The Hartree–Fock weight in white phosphorus, from energy moments

White phosphorus, P₄, has the SMILES P12P3P1P23, whose order numbers its heavy atoms. The conformer taken has these (x, y, z) in Å and their images under x → −x and y → −y: P1 (1.07, 0, 0.76), P3 (0, 1.07, −0.76). Ĥ is the Coulomb Hamiltonian of 10 electrons (50 more are frozen) in 8 orbitals: 7b₁² 7b₂² 12a₁² 13a₁² 3a₂² of Hartree–Fock (RHF) in cc-pVDZ, and the span of their 3 most occupied MP2 natural virtuals. Its rounded integrals define a finite-basis problem, not the continuum one. Energies are in mEh, with totals counted from E(RHF) = −1362.983 Eh. The Fock levels are 7b₁ −395, 7b₂ −395, 12a₁ −395, 13a₁ −364, 3a₂ −362, 4a₂ 156, 8b₁ 157 and 8b₂ 157. Percentages are uncertified weights of vectors in excitations i → a of the RHF determinant (only the largest are listed).

ψ is the lowest of 312 ¹A₁ states (in C₂v), with energy E₀. Bound w = |⟨Φ|ψ⟩|², for the RHF determinant Φ, from its Lanczos coefficients a_k (diagonal) and b_k, which encode its energy moments, and a sharp floor under the second level. Bounds are rounded outwards. Widths are taken from the printed bounds; other table entries, intermediate steps and diagnostics use unrounded values.

As exceptions, (V/D)², the share of the variance and the share of the slack come from the printed numbers.

The second ¹A₁ level (63% 3a₂ → 4a₂), rounded down, is β = 261. A verified Cholesky factorization of Ĥ − β plus a rank-one term proves that only ψ lies below it (this step needs the whole matrix, and is not timed below). So w is Φ's whole weight below 261. These are the heaviest excitations in ψ, each with the norm V and mean energy D of its part of ĤΦ, and the first-order weight (V/D)² (all uncertified):
excitation | coupling V | energy D | (V/D)² | weight in ψ
3a₂² → 4a₂² | 51 | 605 | 0.0071 | 0.0052
7b₂ 3a₂ → 4a₂ 8b₂ | 53 | 662 | 0.0064 | 0.0052
7b₁ 3a₂ → 4a₂ 8b₁ | 53 | 662 | 0.0064 | 0.0052
13a₁ 3a₂ → 8b₁ 8b₂ | 40 | 546 | 0.0054 | 0.0035
7b₁ 13a₁ → 4a₂ 8b₂ | 47 | 688 | 0.0047 | 0.0031

Their V² make up 34% of the variance, b₁² = 188.39². With a₁ = 0, Cantelli's inequality gives w ≥ 261²/(261² + 188.39²) ≈ 0.657. Next, a₂ = 748.91, so the Ritz values are 374.455 ∓ √(374.455² + 188.39²) = −44.72 and 793.63. As E₀ is below the first, averaging (Ĥ − 793.63)² in Φ gives w ≤ (188.39² + 793.63²)/838.35² ≈ 0.947 (Gauss). For the other side, the pivots of the Lanczos matrix minus β start from d₁ = −261, with d₂ = 748.91 − 261 + 188.39²/261 = 623.9. Closing the chain with a* = β + b₂²/d₂ = 261 + 205.47²/623.9 = 328.7 makes β an eigenvalue, with the levels −51.5, 261 and 868.1 (Gauss–Radau) and the lowest eigenvector (1, −0.2733, 0.1477). No spectrum with these moments has less weight below β (Chebyshev–Markov–Stieltjes), so w ≥ 1/(1 + 0.2733² + 0.1477²) ≈ 0.911.

Repeating this for 6 steps (0.5 ms to find a_k and b_k), the lowest levels also enclose E₀ (Lehmann, Ritz). The last column uses the uncertified w = 0.94028:
k | a_k | b_k | d_k | a* | E₀ ≥ | E₀ ≤ | w ≥ | w ≤ | width/(1 − w)
1 | 0 | 188 | −261 | 125 | −136.0 | 0 | 0.657 | 1 | 5.7
2 | 749 | 205 | 624 | 329 | −51.5 | −44.7 | 0.911 | 0.947 | 0.60
3 | 1271 | 330 | 942 | 377 | −46.95 | −46.49 | 0.9382 | 0.9413 | 0.052
4 | 1061 | 576 | 685 | 746 | −46.75 | −46.64 | 0.93969 | 0.94057 | 0.015
5 | 1540 | 381 | 794 | 444 | −46.691 | −46.678 | 0.94018 | 0.94031 | 0.0022
6 | 1444 | 415 | 1001 | 433 | −46.6827 | −46.6815 | 0.940265 | 0.940280 | 0.00025

At k = 3, 67% of the slack is in the lower bound, whose spectrum puts 0.0061 at 261. The true second level has no weight, and the heaviest excited levels have 0.0066 at 493 (20% 13a₁ 3a₂ → 8b₁ 8b₂), 0.0039 at 653 (9.2% 7b₂ 12a₁ → 4a₂ 8b₁) and 0.045 at 752 (11% 7b₁ 12a₁ → 4a₂ 8b₂), uncertified. Lowering β to 107 or 15 would leave w ≥ 0.9323 or 0.899. Knowing E₀ = −46.68 would give Eckart's w ≥ 261/307.68 ≈ 0.848, and Gordon's w ≤ 1/(1 + (46.68/188.39)²) ≈ 0.943, and then [0.9362, 0.9406] at k = 2, [0.93997, 0.94032] at k = 3 and [0.940203, 0.940280] at k = 4.